Certified bond orders and charges of the dication of 2,6-naphthoquinodimethane in the Hubbard model

The neutral parent is C₁₂H₁₀, with the SMILES C=C1C=CC2=CC(=C)C=CC2=C1. Its 12 carbons, numbered in that order, have one π orbital each, and the 13 bonds are 1–2–…–8, 9–10–11–12, 2–12, 5–11 and 7–9. The Hamiltonian is H = −t Σ hᵢⱼ + U Σ nᵢ↑nᵢ↓, where hᵢⱼ = Σσ (c†ᵢσ cⱼσ + h.c.) hops along a bond. Here t = 1 and U = 6, so energies are in units of t.

Consider the lowest state of this finite lattice model with 10 π electrons and total spin S = Sᶻ = 0, or the equal mixture if there are several. We bound its expectation values of 12 local operators X, such as h₃₄, n₄, n₁↑n₁↓ and S₃·S₄. A bond's order is ⟨hᵢⱼ⟩/2.

Bounds are rounded outwards (lower ones down, upper ones up, after a tiny safety margin that can shift even round values). Ratios and percentages come from the printed numbers.

The Hückel levels are ±2.358, ±1.852, ±1.329, ±1.311, ±0.700 and ±0.188, so 10 free electrons close a shell below a gap of 0.512. Atom by atom, the frontier orbitals are (0.14, 0.10, −0.42, −0.39, 0.15, 0.35, 0.10, 0.14, −0.42, −0.39, 0.15, 0.35) at −0.700 and (0.54, 0.10, −0.19, −0.14, 0.16, 0.33, −0.10, −0.54, 0.19, 0.14, −0.16, −0.33) at −0.188. A Lanczos vector of spin 0 over 627,264 determinants shows that the lowest singlet has ⟨H⟩ ≤ −7.9596, against −6.0572 for the best determinant found, a correlation energy of 1.9024. So that singlet's ⟨X⟩ lies between the least and greatest values over all moments that obey its ceiling on ⟨H⟩, make ⟨A†B⟩ a positive semidefinite matrix, and have ⟨A†Z⟩ = 0 for Z = Σnᵢ − 10 and the total Sᶻ and S⁺. They are also invariant under spin rotations and the symmetry (1↔8, 2↔7, 3↔9, 4↔10, 5↔11, 6↔12). A and B run over 1, cᵢσ, nᵢ, nᵢ↑nᵢ↓, cᵢ↑cᵢ↓ and the spins Sᵢ and the families below, together with adjoints, spin-rotated images and i ↔ j.

level | added | moments | ⟨H⟩ ≥ | room under the ceiling | room/correlation energy | seconds for all X
1 | nᵢ↓cᵢ↑ on the 12 atoms | 360 | −9.9286 | 1.9690 | 104% | 3.6
2 | Sᶻᵢcⱼ↑ + S⁻ᵢcⱼ↓ on the 13 bonds | 773 | −8.8698 | 0.9102 | 48% | 20
3 | Sᶻᵢcₖ↑ + S⁻ᵢcₖ↓ on the 18 pairs i, k two bonds apart; S⁺ᵢcⱼ↓ on the 13 bonds | 1874 | −8.7132 | 0.7536 | 40% | 150
4 | stationarity conditions, ⟨[H, A†B]⟩ = 0, true of any eigenstate, for A and B of the form cᵢ↑ or nᵢ↓cᵢ↑ | 1966 | −8.7107 | 0.7511 | 39% | 210

Each end of each interval on ⟨X⟩ has its own verified certificate.

X | free electrons | level 1 | level 2 | level 3 | level 4 | symmetry-averaged trial state
h₁₂ | 1.220 | [−0.39, 1.78] | [0.04, 1.56] | [0.096, 1.496] | [0.166, 1.308] | 1.033
h₂₃ | 0.989 | [−0.44, 1.65] | [0.02, 1.45] | [0.100, 1.389] | [0.156, 1.304] | 0.695
h₂,₁₂ | 1.131 | [−0.43, 1.68] | [0.02, 1.44] | [0.099, 1.381] | [0.153, 1.304] | 0.698
h₃₄ | 1.504 | [−0.34, 1.80] | [0.14, 1.58] | [0.260, 1.534] | [0.297, 1.481] | 1.051
h₄₅ | 1.049 | [−0.43, 1.69] | [0.04, 1.48] | [0.113, 1.426] | [0.171, 1.348] | 0.718
h₃₄ − h₂₃ | 0.515 | [−1.54, 1.82] | [−0.97, 1.23] | [−0.827, 1.131] | [−0.720, 1.016] | 0.356
n₂ | 0.979 | [0.27, 1.25] | [0.42, 1.12] | [0.465, 1.087] | [0.552, 0.981] | 0.791
n₄ | 0.962 | [0.24, 1.25] | [0.42, 1.13] | [0.473, 1.106] | [0.546, 1.011] | 0.878
n₁↑n₁↓ | 0.042 | [−0.01, 0.25] | [−0.001, 0.150] | [−0.001, 0.131] | [0.000, 0.097] | 0.019
n₅↑n₅↓ | 0.224 | [−0.01, 0.30] | [−0.01, 0.21] | [−0.001, 0.188] | [0.001, 0.148] | 0.056
S₂·S₁₂ | −0.120 | [−0.73, 0.73] | [−0.59, 0.19] | [−0.544, 0.160] | [−0.532, 0.156] | −0.072
S₃·S₄ | −0.212 | [−0.75, 0.75] | [−0.69, 0.19] | [−0.659, 0.143] | [−0.643, 0.139] | −0.418

Level 4 proves that atom 2 has a positive π charge. No level proves that bond 3–4 has a higher order than 2–3, that the interaction lowers ⟨n₁↑n₁↓⟩, that the interaction lowers ⟨S₃·S₄⟩ or that atom 4 has a positive π charge, as in the trial state. Subtracting level 4's intervals of h₃₄ and h₂₃ would give [−1.007, 1.325], 1.34 times as wide as bounding the difference itself. Stationarity narrows the intervals by 2% for S₂·S₁₂ up to 31% for n₂.

A worse trial state raises the ceiling. At level 3 the interval for h₂₃ then grows like this:

ceiling raised by | room | interval | width/√room
0 | 0.7536 | [0.100, 1.389] | 1.5
0.8 | 1.5536 | [−0.261, 1.592] | 1.5
2 | 2.7536 | [−0.659, 1.782] | 1.5
10 | 10.7536 | [−1.841, 2.001] | 1.2

From the first row to the third, the width goes as the room to the power 0.49, near the ½ expected if the least energy at fixed ⟨X⟩ is quadratic in ⟨X⟩.